Temple's bound by hand for the lowest S level of charges −3, −2, +7 with masses 2, 3, 20

Particles 1, 2 and 3 have charges −3, −2, +7 and masses 2, 3, 20, and move in continuous space. With ħ = 1,
H = p₁²/4 + p₂²/6 + p₃²/40 − 21/r₁ − 14/r₂ + 6/r₁₂,
where r₁ and r₂ are measured from particle 3 and p₃ = −p₁ − p₂.
The S sector has L = 0 and even parity. Its continuum starts at E∞ = −400.90909090…, the 1s energy of the pair (1, 3), whose reduced mass is about 1.818. Enclose its lowest level E₁ with a single exponential, relative to the binding energy B = E∞ − E₁.

Bounds are rounded outwards (lower ones down, upper ones up). Gaps and the final percentages come from the printed numbers.

Removing the recoil. Particle 3's kinetic energy and a share of particle 1's attraction form a hydrogenic problem, so p₃²/40 − 1.91/r₁ ≥ −20 × 1.91²/2. That leaves an atom with a fixed centre:
H ≥ H′ = p₁²/4 + p₂²/6 − 19.09/r₁ − 14/r₂ + 6/r₁₂ − 36.481

The next level. Removing the positive term 6/r₁₂ lowers the first levels to −694.909… (1s1s), −474.409… (1s2s) and −433.575… (1s3s). On 1s1s and 1s2s, r₁₂ has the matrix D ≈ [0.05474, −0.01041; −0.01041, 0.1490], and by Cauchy–Schwarz 1/r₁₂ is at least the operator that is D⁻¹ on them and 0 elsewhere (Bazley's projection). Adding 6D⁻¹ to their energies gives [−583.824, 7.761; 7.761, −433.598], with eigenvalues −584.22 and −433.20. 1s3s and the higher states stay put, so, rounding down, E₂ ≥ −433.6. With no level in between, (H − E₁)(H + 433.6) ≥ 0, which is Temple's E₁ ≥ ⟨H⟩ − σ²/(−433.6 − ⟨H⟩) for a state with ⟨H⟩ < −433.6 and variance σ².

An uncorrelated function. Take φ = exp(−36.5r₁ − 33.5r₂), with θᵢ the angle at particle i:
Hφ/φ = −8722/15 − 0.925/r₁ − 139/(120r₂) + 6/r₁₂ − 61.1375 cos θ₃.
Here ⟨1/r₁⟩ = 36.5, ⟨1/r₂⟩ = 33.5, ⟨1/r₁₂⟩ ≈ 21.827 and ⟨cos θ₃⟩ = 0, so ⟨H⟩ ≈ −581.47 − 33.76 − 38.80 + 130.96 = −523.07, which rounds up to −523.0. Also ⟨1/r₁₂²⟩ ≈ 813.37, ⟨1/r₁²⟩ = 2664.5, ⟨1/(r₁r₁₂)⟩ ≈ 942.70, ⟨1/r₂²⟩ = 2244.5, ⟨1/(r₂r₁₂)⟩ ≈ 890.30, ⟨cos² θ₃⟩ = 1/3 and ⟨cos θ₃/r₁₂⟩ ≈ 4.3589. The covariances of 1/r₁, 1/r₂, 1/r₁₂ and cos θ₃ are
[1330, 0, 146, 0; 0, 1120, 159, 0; 146, 159, 337, 4.36; 0, 0, 4.36, 0.333].
Weighted by the coefficients in Hφ/φ, the diagonal gives 1138 + 1503 + 12132 + 1245 and the cross terms −7029, so σ² ≈ 8990. Subtracting 8990/89.4 gives −623.6 ≤ E₁ ≤ −523.0.

A correlated function. Take φ = exp(−37.5r₁ − 35r₂ + 3.25r₁₂):
Hφ/φ ≈ −625.91 − 0.375/r₁ − 7/(12r₂) + 79/(24r₁₂) + 60.9375 cos θ₁ + (455/12) cos θ₂ − 65.625 cos θ₃.
Here ⟨1/r₁⟩ ≈ 35.46, ⟨1/r₂⟩ ≈ 32.82, ⟨1/r₁₂⟩ ≈ 20.26, ⟨cos θ₁⟩ ≈ 0.6270, ⟨cos θ₂⟩ ≈ 0.6717 and ⟨cos θ₃⟩ ≈ −0.05822, so ⟨H⟩ ≈ −625.91 − 13.30 − 19.15 + 66.69 + 38.21 + 25.47 + 3.82 = −524.17, which rounds up to −524.1. The covariances of 1/r₁, 1/r₂, 1/r₁₂, cos θ₁, cos θ₂ and cos θ₃ are
[1292, −13.02, 140.2, −5.371, 4.005, 0.4987; −13.02, 1110, 150.2, 4.005, −5.020, 0.4351; 140.2, 150.2, 280.4, −1.735, −1.858, 4.005; −5.371, 4.005, −1.735, 0.1936, −0.04956, −0.1534; 4.005, −5.020, −1.858, −0.04956, 0.1716, −0.1339; 0.4987, 0.4351, 4.005, −0.1534, −0.1339, 0.3277].
Weighted by the coefficients in Hφ/φ, the diagonal gives 182 + 378 + 3038 + 719 + 247 + 1411 and the cross terms −2028, so σ² ≈ 3950. Subtracting 3950/90.5 gives −567.8 ≤ E₁ ≤ −524.1.

For scale, a separate calculation with 91 Hylleraas terms gives −527.9525 ≤ E₁ ≤ −527.9503, whose upper end gives B ≈ 127. These are several choices of exp(−αr₁ − βr₂ + γr₁₂), some tuned on a coarse grid:
choice | α, β, γ | E₁ ≤ | σ² | E₁ ≥ | gap/B
hydrogenic | 38.1818…, 36.5217…, 0 | −516.5 | 11600 | −657 | 1.1
tuned for ⟨H⟩ at γ = 0 | 35.5, 31, 0 | −524.7 | 10250 | −637.3 | 0.89
tuned for Temple at γ = 0 | 36.5, 33.5, 0 | −523.0 | 8990 | −623.6 | 0.79
tuned for ⟨H⟩ | 36, 32, 1.6 | −525.5 | 6330 | −594.4 | 0.54
tuned for Temple | 37.5, 35, 3.25 | −524.1 | 3950 | −567.8 | 0.34
exact cusps | 38.1818…, 36.5217…, 7.2 | −516.8 | 9406 | −629.9 | 0.89

One more term, ψ = (1 + t f) exp(−37.5r₁ − 35r₂ + 3.25r₁₂), with t chosen for the lower bound:
f | t | E₁ ≤ | σ² | E₁ ≥ | gap/B
r₁₂² | −12 | −523.4 | 3370 | −561.0 | 0.30
r₁r₂ cos θ₃ | 45 | −526.1 | 2260 | −550.6 | 0.19
(r₁ − r₂)² | 10 | −524.7 | 3440 | −562.5 | 0.30
r₂² | 47 | −524.5 | 3482 | −562.9 | 0.30
The table leaves out f = r₁₂, r₁r₂, r₁, r₂ and (r₁₂ − r₂), each of which removes under 3% of the lower bound's error. For f = r₁r₂ cos θ₃, in Lehmann's form, E₁ ≥ −433.6 + ‖(H + 433.6)ψ‖²/⟨ψ|H + 433.6|ψ⟩ ≈ −433.6 − (12150 − 60.58t + 0.6371t²)/(90.56 + 0.07049t − 0.001052t²), which at t = 45 is at least −550.6.

Measured from −527.9503, that function's upper bound is 1.5% of B higher and its lower bound 18% lower, against 130% without repulsion. Bazley's small matrix itself gives E₁ ≥ −584.3, which is 44% lower.